Casimir bounds for Cr₉Fe as a ring of 10

Sites 1…9 are Cr³⁺ (s = 3/2); site 10 is Fe²⁺ (s = 2). H = Σ J Sᵢ·Sⱼ over 10 bonds (model values, cm⁻¹):
J = 12 on 1–2, 2–3, 3–4, 4–5, 5–6, 6–7, 7–8, 8–9
J = 6 on 1–10, 9–10
Bound E₀, the lowest of its 1,310,720 energies, by splitting H into solvable pieces.

Bounds, including those in the coupled state's steps, are rounded outwards (lower ones down, upper ones up). Gaps, the slack and its shares come from the printed numbers.

If H is a sum of pieces, E₀ is at least the sum of their lowest eigenvalues. S(A) sums the spins on the sites A, so S(A)² = Σ s(s+1) + 2Σ Sᵢ·Sⱼ. Two such spins of sizes a and b, coupled to c (written a ⊗ b → c), have S(A)·S(B) = [c(c+1) − a(a+1) − b(b+1)]/2. Images are under (1 9)(2 8)(3 7)(4 6).

Minimizing each bond, E₀ ≥ −8×12×(3/2)×(3/2 + 1) − 2×6×(3/2)×(2 + 1) = −414. That would need S₁·S(2,10) = −3.75 − 4.5 = −8.25, below its minimum −6.75.

A star is a site with some of its neighbours. A linear program shares the couplings among stars:
  6 S₁·S(2,10) ≥ −6×(3/2)×(7/2 + 1) = −40.5; likewise S₉·S(8,10)
  6 S₂·S(1,3) ≥ −6×(3/2)×(3 + 1) = −36; likewise S₈·S(7,9)
  6 S₃·S(2,4) ≥ −6×(3/2)×(3 + 1) = −36; likewise S₇·S(6,8)
  6 S₄·S(3,5) ≥ −6×(3/2)×(3 + 1) = −36; likewise S₆·S(5,7)
  6 S₅·S(4,6) ≥ −6×(3/2)×(3 + 1) = −36
Pairs in several pieces get their full J: 2×6 = 12 on 1–2, 2–3, 3–4, 4–5 (and pairs equivalent by symmetry). So E₀ ≥ −2×40.5 − 2×36 − 2×36 − 2×36 − 36 = −333.

Any state's mean energy bounds E₀ from above. A collinear state with 2, 4, 6, 8, 10 down satisfies every bond and gives −8×27 − 2×18 = −252. In a coupled state Sᵢ acts as gᵢS(A) (projection theorem), with g = 1 at first. Joining A to B adds the energy K times the product S(A)·S(B), where K = Σ J gᵢgⱼ over the bonds between them:
  Align S(2,10) to 7/2: g = 3/7 for s = 3/2 and 4/7 for s = 2.
  Align S(7,9) to 3: g = 1/2.
  S₁ with S(2,10), 3/2 ⊗ 7/2 → 2: product (6 − 3.75 − 15.75)/2 = −6.75, K = 12×(3/7) + 6×(4/7) = 60/7, energy −405/7; g scales by (3.75 − 6.75)/6 = −1/2 and 3/2.
  S(1,2,10) with S₄, 2 ⊗ 3/2 → 7/2: product (15.75 − 6 − 3.75)/2 = 3, K = 0, energy 0; g scales by (6 + 3)/15.75 = 4/7 and 3/7.
  S(1,2,4,10) with S₃, 7/2 ⊗ 3/2 → 2: product (6 − 15.75 − 3.75)/2 = −6.75, K = 12×(18/49) + 12×(3/7) = 468/49, energy −3159/49; g scales by (15.75 − 6.75)/6 = 3/2 and −1/2.
  S(1,2,3,4,10) with S₆, 2 ⊗ 3/2 → 7/2: product (15.75 − 6 − 3.75)/2 = 3, K = 0, energy 0; g scales by (6 + 3)/15.75 = 4/7 and 3/7.
  S(1,2,3,4,6,10) with S₅, 7/2 ⊗ 3/2 → 2: product (6 − 15.75 − 3.75)/2 = −6.75, K = 12×(18/49) + 12×(3/7) = 468/49, energy −3159/49; g scales by (15.75 − 6.75)/6 = 3/2 and −1/2.
  S(1…6,10) with S₈, 2 ⊗ 3/2 → 7/2: product (15.75 − 6 − 3.75)/2 = 3, K = 0, energy 0; g scales by (6 + 3)/15.75 = 4/7 and 3/7.
  S(1…6,8,10) with S(7,9), 7/2 ⊗ 3 → 1/2: product (0.75 − 15.75 − 12)/2 = −13.5, K = 12×(18/49)×(1/2) + 2×12×(3/7)×(1/2) + 6×(864/2401)×(1/2) > 8.42648, energy < −113.757.
So E₀ ≤ −405/7 − 2×3159/49 − 113.757 < −300.55, with S = 1/2.

method | certified E₀ | relative gap to −316.83
10 bonds | ≥ −414.00 | 31%
+ 10 stars | ≥ −333.00 | 5.1%
+ mixtures of S(A)², S(B)², S(A)·S(B) (1 s) | ≥ −333.00 | 5.1%
SDP, ⟨O†O⟩ ≥ 0 for O linear in the spins (25 moments, <0.1 s) | ≥ −416.93 | 32%
SDP, O quadratic (560 moments, 1 s) | ≥ −319.14 | 0.73%
collinear | ≤ −252.00 | 20%
coupled | ≤ −300.55 | 5.1%
matrix-product state (80 multiplets kept, S = 1/2, 2 s) | ≤ −316.83 | 0

Uncertified ⟨Sᵢ·Sⱼ⟩, averaged over images, in the matrix-product state (coupled state in brackets): −2.91 (−2.89) on 1–2, −3.57 (−3.14) on 1–10, −2.83 (−2.69) on 2–3, −2.84 (−2.69) on 3–4, −2.84 (−2.69) on 4–5. The last split's slack, −316.83 + 333 = 16.17, divides among its pieces by how far their means in that state (from unrounded correlations) exceed their minima:
piece | mean | minimum | share with images
6 S₃·S(2,4) | −34.02 | −36 | 24%
6 S₄·S(3,5) | −34.1 | −36 | 24%
6 S₁·S(2,10) | −38.85 | −40.5 | 20%
6 S₂·S(1,3) | −34.4 | −36 | 20%
6 S₅·S(4,6) | −34.1 | −36 | 12%